Raising a lower bound with batches of operators: 6 electrons in 5 orbitals of the triplet [CH]OC

The triplet C₂H₄O (SMILES [CH]OC, with its heavy atoms numbered from the left). Bond lengths in Å: C1–H4 1.08. We keep 6 electrons in 5 localized ROHF/def2-SVP orbitals of the triplet, and freeze the other 18. Filled in the mean field: 1 = σ(C1–H4), 2 = p(O). Half filled: 3 = sp(C1), 4 = p(C1). Empty: 5 = σ*(C1–H4).

Let a_p and b_p remove an up and a down electron from orbital p, and E_pq = a_p†a_q + b_p†b_q. Then H = Σ h_pq E_pq + ½ Σ (pq|rs) (E_pq E_rs − δ_qr E_ps) is defined by these rounded integrals, with h_pq = h_qp and (pq|rs) = (qp|rs) = (rs|pq). Any others are set to zero. That can drop small repulsion integrals, apart from their mean field, which we add to h. With that and the rounding, this H is only a model of the active space. Energies are in millihartree.
h11 = −2912, h22 = −2557, h33 = −2439, h44 = −2445, h55 = −1971, h12 = 48, h13 = −31, h14 = 6, h15 = −296, h23 = −88, h24 = 20, h25 = 25, h34 = −7, h35 = 62, h45 = −4
(11|11) = 696, (11|22) = 294, (11|33) = 455, (11|44) = 487, (11|55) = 631, (22|22) = 715, (22|33) = 365, (22|44) = 359, (22|55) = 314, (33|33) = 581, (33|44) = 493, (33|55) = 453, (44|44) = 545, (44|55) = 472, (55|55) = 629
(12|12) = 4, (13|13) = 49, (14|14) = 56, (15|15) = 137, (23|23) = 45, (24|24) = 7, (25|25) = 14, (34|34) = 47, (35|35) = 44, (45|45) = 27
(11|13) = −44, (11|15) = 32, (11|23) = 44, (11|24) = −11, (11|25) = −23, (11|35) = 44, (11|45) = −3, (22|12) = −11, (22|15) = 46, (22|23) = −91, (22|24) = 19, (22|25) = 49, (22|35) = −52, (22|45) = 5, (33|12) = 7, (33|13) = 53, (33|15) = 81, (33|23) = 58, (33|24) = −8, (33|25) = −17, (33|35) = −31, (33|45) = 2, (44|13) = 25, (44|14) = −6, (44|15) = 103, (44|23) = 42, (44|24) = −12, (44|25) = −16, (44|34) = −3, (44|35) = −19, (55|12) = −2, (55|13) = −43, (55|15) = 14, (55|23) = 39, (55|24) = −9, (55|25) = −24, (55|35) = 32, (55|45) = −2
(12|13) = 8, (12|14) = −2, (12|15) = −4, (12|23) = 3, (12|35) = 5, (13|15) = 36, (13|23) = 11, (13|25) = 4, (13|35) = −9, (13|45) = 2, (14|15) = −2, (14|23) = −2, (14|24) = 4, (14|34) = 29, (14|35) = 2, (14|45) = 31, (15|23) = 16, (15|24) = −3, (15|25) = −3, (15|35) = −41, (15|45) = 2, (23|24) = −9, (23|25) = −21, (23|34) = −2, (24|25) = 5, (24|34) = 9, (25|35) = 2, (34|45) = 11

E₀ is the lowest energy of this finite-basis H for 6 electrons with total spin 1. ⟨H⟩ is linear in the moments γ_pq = ⟨E_pq⟩ and Γ(pq|rs) = ⟨E_pq E_rs⟩ − δ_qr γ_ps, the spin-free one- and two-electron reduced density matrices (RDMs). As H is real, we can take the state to be real, with γ_pq = γ_qp and Γ(pq|rs) = Γ(rs|pq) = Γ(qp|sr). Minimizing ⟨H⟩ over all values of the moments that meet a chosen set of necessary conditions is a semidefinite program, and gives a lower bound (the variational 2-RDM method, or bootstrap).

Our operators are the excitations E_pq, the triplet excitations M_pq = √6 b_p†a_q, the singlet pairs S_pq = b_q a_p + b_p a_q, the triplet pairs T_pq = √6 a_q a_p, the hole pairs S† and T†, and c_p = √2 a_p and c†. The square roots only clear fractions. Averaging a state over all directions of its spin leaves γ and Γ unchanged, so we always do so, for trial states too. Then γ and Γ determine the averages of our operators' products.

The N-representability conditions that we impose are:
- Sum rules, two for the number of electrons and one for the total spin: Σ γ_pp = 6, Σ_r Γ(pq|rr) = 5γ_pq and Σ Γ(pq|qp) = −10.
- Box bounds: 0 ≤ γ_pp ≤ 2, 0 ≤ Γ(pp|qq) ≤ 4, and any other γ is within ±1 and Γ within ±2.
- ⟨A†A⟩ ≥ 0 for each single operator A above.
- The square O†O has ⟨O†O⟩ ≥ 0 for every real combination O of the operators in a chosen basis, so that their moment matrix ⟨A†B⟩ is positive semidefinite. It has a block for each type of operator, and the constant 1 counts as type E. Complete blocks give the P (S, T), Q (S†, T†) and G (E, M) conditions.

This H is small enough to diagonalize, so we do that first. To make a trial state, we take the main kets of the exact lowest state, and optimize and round their amplitudes. This trial state, which we don't normalize, gives an upper bound. In its kets, pq creates the singlet pair a_p†b_q† + a_q†b_p†, pp creates a_p†b_p†, and a lone p creates a_p†.
ψ = 200|11 22 3 4⟩ − 15|22 55 3 4⟩ − 7|22 45 1 3⟩ − 6|22 33 4 5⟩ − 6|22 55 1 4⟩ + 3|15 22 3 4⟩ + 2|11 33 4 5⟩ + 2|15 33 2 4⟩ − |11 55 3 4⟩
Its energy is U ≈ −9636.639, and its correlation energy, counted from its first ket, is 14.6. The orbitals hold 1.98, 2.00, 1.00, 1.00 and 0.02 electrons. By the gap we mean U minus the lower bound, and by a gain or loss a rise or fall of the lower bound. We also solve with complete blocks beforehand, and use that bound and E₀ to judge our progress and decide when to stop.

We start with these operators in the basis:
Complete blocks: E, M, T
The bound is then −9655.34.

For a large molecule, one solve for each operator is too slow, so here we add batches of up to 6. A candidate is an operator or small group that would give its block a negative eigenvalue at the minimizer, and its square is that of the lowest eigenvector. In each round we shortlist up to 80 candidates, by cheap estimates that use ψ. Choices are made before rounding, and ties or very near ties are broken arbitrarily. Gains, losses and computed bounds follow from the rounded gaps, so a very small gain or loss shows as zero. Moments, matrix entries, weights and other diagnostics are each rounded from unrounded values, so they can disagree in the last digits, or show as zero when small. Numbers are computed in floating point unless they are called proved. Proved bounds are rounded outwards, and the windows between them come from the printed numbers, as do percentages. By the minimizer we mean the optimal moments, taken near their analytic centre if they aren't unique.

If a square averages to −v at the minimizer, forcing it up to zero should raise the bound by about kv²/2, where k is its stiffness. A new operator often gains more than that, since it allows other squares too. One extra solve gives the stiffness of every square: 1/k = gᵀ(∇²Φ)⁻¹g, where g is the gradient of that average with respect to the independent moments, and Φ = −μ Σ log det is the interior-point solver's barrier, summed over the blocks and scalar inequalities, at the central path's point with μ = gap/200.

Candidates can overlap, if they push the minimizer the same way. With C_ij = g_iᵀ(∇²Φ)⁻¹g_j, the overlap of two is C_ij/√(C_ii C_jj), and a batch's joint estimate is the maximum of w·v − wᵀCw/2 over weights w ≥ 0. We fill batches in several ways: by violation per operator, by estimate per operator, by whatever adds most to the joint estimate per operator, and by estimate within each of the two most promising blocks, if that gives a full batch that is new. To offset the factors √6, we divide the violations in blocks M, T and T† by 3 before comparing them. We then solve again for each batch and keep the best. The gains of single candidates and pairs are shown only for comparison, and the pairs are mostly those with the lowest and highest overlaps.

The dual solution is a certificate: it writes ⟨H⟩ as the bound plus nonnegative terms, such as weighted squares. A term's slack is its value in ψ, so the slacks add up to the gap and show where the bound, or ψ, falls short. In a tight certificate, an operator's square can therefore have a large weight only if the operator nearly annihilates ψ. A certificate's split into squares isn't unique, so squares that we quote in different places can come from different splits.

Round 1. The gap is 18.70.
Slack in each block or other part of the certificate, leaving out any that rounds to zero: single operators 0.1, E 11.5, M 7.1.
Terms with most slack, taking at most one from each block: the square of E13 + 0.99 E23 − 0.93 E55 + 2.48 + … with weight 56 has 3.3; the square of M45 + 0.89 M15 + 0.86 M14 + 0.69 M13 + … with weight 14 has 2.1.
The off-diagonal moments that lower the minimizer's energy most, relative to ψ, are Γ(15|15) = −0.23 (−0.15 in ψ; coefficient 137 in ⟨H⟩, counting every term with this moment), Γ(22|23) = 0.06 (0.00 in ψ; coefficient −182 in ⟨H⟩), γ23 = 0.05 (0.00 in ψ; coefficient −176 in ⟨H⟩) and Γ(14|14) = −0.14 (0.00 in ψ; coefficient 56 in ⟨H⟩).
The candidates in any of the batches:
add | lowest eigenvector of the enlarged matrix | eigenvalue −v | eigenvector's square in ψ | k | kv²/2 | gain
S11, S33, S55 | 0.8 S55 + 0.6 S33 + 0.1 S11 | −0.19 | 0.023 | 140 | 2.5 | 2.31
S33, S55 | 0.7 S55 + 0.7 S33 | −0.13 | 0.016 | 130 | 1.1 | 1.02
S11†, S33†, S44† | 0.7 S11† + 0.5 S44† + 0.5 S33† | −0.36 | 0.013 | 140 | 9.1 | 6.60
S11†, S44† | 0.7 S44† + 0.7 S11† | −0.24 | 0.012 | 140 | 4.0 | 3.38
S22†, S33† | 0.7 S22† + 0.7 S33† | −0.22 | 0.002 | 93 | 2.3 | 1.76
Some pairs of them:
one | other | overlap | gain from both
S11, S33, S55 | S11†, S44† | 0.16 | 5.31
S33, S55 | S11†, S33†, S44† | −0.10 | 7.91
S33, S55 | S11†, S44† | 0.13 | 4.19
S33, S55 | S22†, S33† | −0.08 | 3.15
The batches:
filled by | candidates | sum of estimates | joint estimate | gain
most violated | S11†, S44†; S22†, S33†; S33, S55 | 7.4 | 7.2 | 10.28
highest estimates | S11†, S33†, S44†; S11, S33, S55 | 11.6 | 11 | 8.45
best joint estimate | S11†, S33†, S44†; S33, S55 | 10.2 | 11 | 7.91
We keep S33, S55, S11†, S22†, S33† and S44†. Since S55 takes an electron from the nearly empty σ*(C1–H4), it nearly annihilates ψ, and its square averages to only 0.026 there. The new certificate has S55 in the square of S55 + 0.75 S33, with weight 10, and its cross terms with S55 supply 30 of the coefficient 44 of Γ(35|35) in ⟨H⟩.

Round 2. The gap is 8.42.
Slack by part: E 4.7, M 3.1, S 0.3, S† 0.3.
Terms with most slack: the square of E45 + 0.94 E14 + 0.49 E22 − 1.1 + … with weight 67 has 1.6; the square of M15 − 0.36 M25 − 0.33 M55 − 0.18 M11 + … with weight 110 has 1.1.
Off the diagonal, the energy is lowered most by Γ(15|15) = −0.19 (−0.15 in ψ; coefficient 137 in ⟨H⟩), Γ(22|23) = 0.033 (0.000 in ψ; coefficient −182 in ⟨H⟩) and γ23 = 0.020 (0.000 in ψ; coefficient −176 in ⟨H⟩).
The candidates in any of the batches:
add | eigenvector | −v | in ψ | k | kv²/2 | gain
S11 | 0.9 S55 + 0.5 S33 + 0.09 S11 | −0.028 | 0.0059 | 3500 | 1.4 | 0.51
S13 | 0.8 S55 + 0.6 S33 − 0.05 S13 | −0.0021 | 0.016 | 4400 | 0.01 | 0.03
S15 | 0.7 S15 + 0.5 S55 + 0.5 S33 | −0.0033 | 0.011 | 2800 | 0.02 | 0.02
S22 | 0.8 S55 + 0.6 S33 + 0.023 S22 | −0.0021 | 0.020 | 4300 | 0.01 | 0.03
S35 | 0.7 S55 + 0.6 S33 − 0.4 S35 | −0.0028 | 0.013 | 3300 | 0.01 | 0.03
S44 | 0.7 S44 + 0.7 S55 + 0.2 S33 | −0.12 | 0.011 | 150 | 1.1 | 0.88
S12† | 0.7 S12† + 0.6 S33† + 0.4 S44† + 0.2 S11† + … | −0.075 | 0.0020 | 110 | 0.31 | 0.44
S13† | 0.7 S13† + 0.6 S33† + 0.3 S44† + 0.3 S11† + … | −0.032 | 0.0015 | 1500 | 0.77 | 0.79
S23† | 0.7 S23† − 0.5 S22† + 0.4 S33† + 0.1 S44† + … | −0.033 | 0.0011 | 480 | 0.26 | 0.97
S34† | 0.7 S22† − 0.7 S34† − 0.03 S11† + … | −0.074 | 0.0013 | 89 | 0.24 | 0.27
S35† | S22† − 0.2 S11† − 0.1 S35† − 0.1 S44† + … | −0.020 | 0.012 | 2500 | 0.50 | 0.79
S55† | 0.7 S11† + 0.6 S44† + 0.4 S33† + 0.1 S55† + … | −0.035 | 0.010 | 2400 | 1.5 | 1.02
Some pairs of them:
one | other | overlap | gain from both
S11 | S22 | 0.69 | 0.57
S11 | S13† | 0.26 | 1.14
S13 | S22 | 0.88 | 0.06
S15 | S23† | −0.31 | 1.04
The batches:
filled by | candidates | sum of estimates | joint estimate | gain
most violated | S44; S12†; S34†; S55†; S23†; S13† | 4.18 | 2.7 | 3.87
highest estimates | S55†; S11; S44; S13†; S35†; S12† | 5.58 | 3.5 | 3.97
best joint estimate | S55†; S35†; S34†; S12†; S11; S44 | 5.05 | 3.7 | 3.90
block S† only | S55†; S13†; S35†; S12†; S23†; S34† | 3.58 | 3.3 | 4.09
block S only | S11; S44; S15; S35; S13; S22 | 2.55 | 2.2 | 1.87
We keep S12†, S13†, S23†, S34†, S35† and S55†. To see why S11† and S55† go together, note that S11†|22 55 3 4⟩ = S55†|11 22 3 4⟩. These kets have amplitudes −15 and 200 in ψ, so they cancel in S11† + 0.075 S55†. Its square averages to 0.0036 in ψ, against 0.026 for S11† alone. The new certificate has S55† in the square of S22† + 0.88 S11† + 0.54 S33† + 0.1 S55† + …, with weight 23, and its cross terms with S55† supply 9.3 of the coefficient 14 of Γ(25|25) in ⟨H⟩.

Round 3. The gap is 4.33.
Terms with most slack: the square of E14 + 0.94 E45 + 0.21 E43 − 0.28 + … with weight 60 has 1.2; the square of M45 + 0.84 M15 − 0.73 M11 + 0.48 M14 + … with weight 12 has 0.6.
Off the diagonal, the energy is lowered most by Γ(15|15) = −0.166 (−0.149 in ψ; coefficient 137 in ⟨H⟩), Γ(45|45) = −0.07 (0.00 in ψ; coefficient 27 in ⟨H⟩), Γ(11|35) = −0.016 (−0.001 in ψ; coefficient 88 in ⟨H⟩) and Γ(14|45) = −0.074 (−0.054 in ψ; coefficient 62 in ⟨H⟩).
The candidates in any of the batches:
add | eigenvector | −v | in ψ | k | kv²/2 | gain
S11 | 0.8 S55 + 0.6 S33 + 0.06 S11 | −0.013 | 0.0043 | 4800 | 0.41 | 0.18
S13 | 0.8 S33 + 0.6 S55 − 0.05 S13 | −0.0022 | 0.012 | 6600 | 0.02 | 0.03
S15 | 0.7 S15 + 0.6 S33 + 0.4 S55 | −0.0068 | 0.0079 | 3500 | 0.08 | 0.08
S22 | 0.8 S33 + 0.6 S55 + 0.007 S22 | −0.00021 | 0.013 | 9200 | <0.01 | 0.00
S35 | 0.7 S33 − 0.6 S35 + 0.5 S55 | −0.0054 | 0.0056 | 3400 | 0.05 | 0.06
S44 | 0.7 S44 + 0.7 S55 + 0.1 S33 | −0.11 | 0.012 | 160 | 1.0 | 0.72
S14† | 0.7 S34† + 0.6 S14† + 0.3 S23† + 0.3 S22† + … | −0.0034 | 0.0016 | 4000 | 0.02 | 0.06
S15† | 0.7 S15† + 0.6 S33† − 0.3 S44† + 0.2 S13† + … | −0.011 | 0.0025 | 3200 | 0.19 | 0.27
S24† | 0.7 S24† + 0.4 S22† − 0.4 S44† − 0.3 S11† + … | −0.0035 | 0.00063 | 3100 | 0.02 | 0.04
S25† | 0.7 S25† − 0.4 S23† + 0.4 S34† − 0.3 S33† + … | −0.0016 | 0.00043 | 9200 | 0.01 | 0.05
Some pairs of them:
one | other | overlap | gain from both
S13 | S22 | 0.85 | 0.03
S15 | S14† | −0.02 | 0.13
S15 | S15† | 0.84 | 0.30
S35 | S15† | −0.22 | 0.37
The batches:
filled by | candidates | sum of estimates | joint estimate | gain
most violated | S44; S11; S15†; S15; S35; S24† | 1.75 | 1.7 | 1.29
highest estimates | S44; S11; S15†; S15; S35; S14† | 1.75 | 1.7 | 1.31
best joint estimate | S44; S11; S15†; S24†; S25†; S35 | 1.68 | 1.7 | 1.29
block S only | S44; S11; S15; S35; S13; S22 | 1.56 | 1.5 | 1.25
We keep S11, S15, S35, S44, S14† and S15†. Note that S55|22 55 3 4⟩ = S11|11 22 3 4⟩. These kets have amplitudes −15 and 200 in ψ, so they cancel in S55 + 0.075 S11. Its square averages to 0.0037 in ψ, against 0.026 for S55 alone. The new certificate has S11 in the square of S15 − 0.52 S55 − 0.36 S33 − 0.04 S11 + …, with weight 35.

Round 4. The gap is 3.02.
Off the diagonal, the energy is lowered most by Γ(14|45) = −0.086 (−0.054 in ψ; coefficient 62 in ⟨H⟩), Γ(15|15) = −0.158 (−0.149 in ψ; coefficient 137 in ⟨H⟩) and Γ(11|35) = −0.014 (−0.001 in ψ; coefficient 88 in ⟨H⟩).
The candidates in any of the batches:
add | eigenvector | −v | in ψ | k | kv²/2 | gain
S13 | 0.8 S55 + 0.5 S33 − 0.3 S35 − 0.06 S13 + … | −0.0030 | 0.00057 | 13000 | 0.06 | 0.07
S22 | 0.6 S35 − 0.6 S55 − 0.5 S33 − 0.014 S22 + … | −0.00081 | 0.0032 | 19000 | 0.01 | 0.02
S34 | 0.7 S34 + 0.6 S55 + 0.4 S33 − 0.2 S35 + … | −0.0070 | 0.0030 | 130 | <0.01 | 0.01
S24† | 0.7 S24† + 0.6 S22† − 0.3 S23† − 0.2 S44† + … | −0.0026 | 0.00038 | 8100 | 0.03 | 0.05
S25† | 0.7 S25† + 0.6 S34† − 0.3 S23† + 0.2 S33† + … | −0.0029 | 0.00048 | 6600 | 0.03 | 0.08
S45† | 0.9 S14† + 0.4 S22† + 0.09 S45† − 0.07 S33† + … | −0.0085 | 0.0068 | 6500 | 0.23 | 0.28
T15†, T23†, T25† | 0.7 T23† − 0.6 T25† + 0.4 T15† | −0.0038 | 0.00059 | 9200 | 0.07 | 0.11
T23†, T25† | 0.8 T23† − 0.7 T25† | −0.0028 | 0.00015 | 8300 | 0.03 | 0.05
Some pairs of them:
one | other | overlap | gain from both
S13 | S22 | 0.58 | 0.09
S13 | T23†, T25† | −0.06 | 0.12
S24† | S45† | 0.12 | 0.32
S24† | T23†, T25† | −0.19 | 0.12
The batches:
filled by | candidates | sum of estimates | joint estimate | gain
most violated | S45†; S34; S13; S25†; S24†; S22 | 0.36 | 0.32 | 0.46
highest estimates | S45†; S13; S25†; S24†; T23†, T25† | 0.38 | 0.36 | 0.47
best joint estimate | S45†; S13; T15†, T23†, T25†; S24† | 0.39 | 0.37 | 0.46
We keep S13, S24†, S25†, S45†, T23† and T25†.

With 24 operators added, the bound is −9639.193 and the gap is 2.554. We stop here, because little is left to gain in this way.

To judge what completing one block would gain, we can add up kv²/2 over the negative eigenvectors that it would have at the last minimizer:
block | lowest eigenvalue | Σ kv²/2 | gain
S | −0.0089 | 0.005 | 0.036
T† | −0.0018 | 0.015 | 0.048
Completing every block, which gives all of P, Q and G, would leave a gap of 2.461. Adding the T1 and T2 conditions as well, ⟨O†O + OO†⟩ ≥ 0 for every cubic O, would leave 0.307.

The sum-of-squares certificate for the conditions that we chose, rounded to rational numbers and verified in exact arithmetic, proves E₀ ≥ −9639.194. These are some of its main squares:
weight | operator | slack
220 | M15 − 0.13 M35 − 0.11 M11 + 0.1 M13 + … | 0.52
207 | E55 + E11 − 0.44 E15 − 2.4 + … | 0.12
122 | E25 − 0.63 E15 + 0.11 E21 − 0.07 E23 + … | 0.11
37 | E45 + 0.68 E14 + 0.31 E43 + 0.31 E34 + … | 0.44
14 | S11† + 0.74 S44† + 0.26 S12† − 0.1 S24† + … | 0.004
13 | S55 + 0.65 S33 − 0.6 S35 + 0.36 S44 + … | 0.01
Since M15 puts an electron into the nearly full σ(C1–H4), it nearly annihilates ψ, and its square averages to only 0.042 there.

With the trial state, we have proved −9639.194 ≤ E₀ ≤ −9636.639, a window of 2.555, or 18% of ψ's correlation energy. Our earlier diagonalization gave E₀ ≈ −9636.903, so the lower bound is off by 2.291 and the upper by 0.264.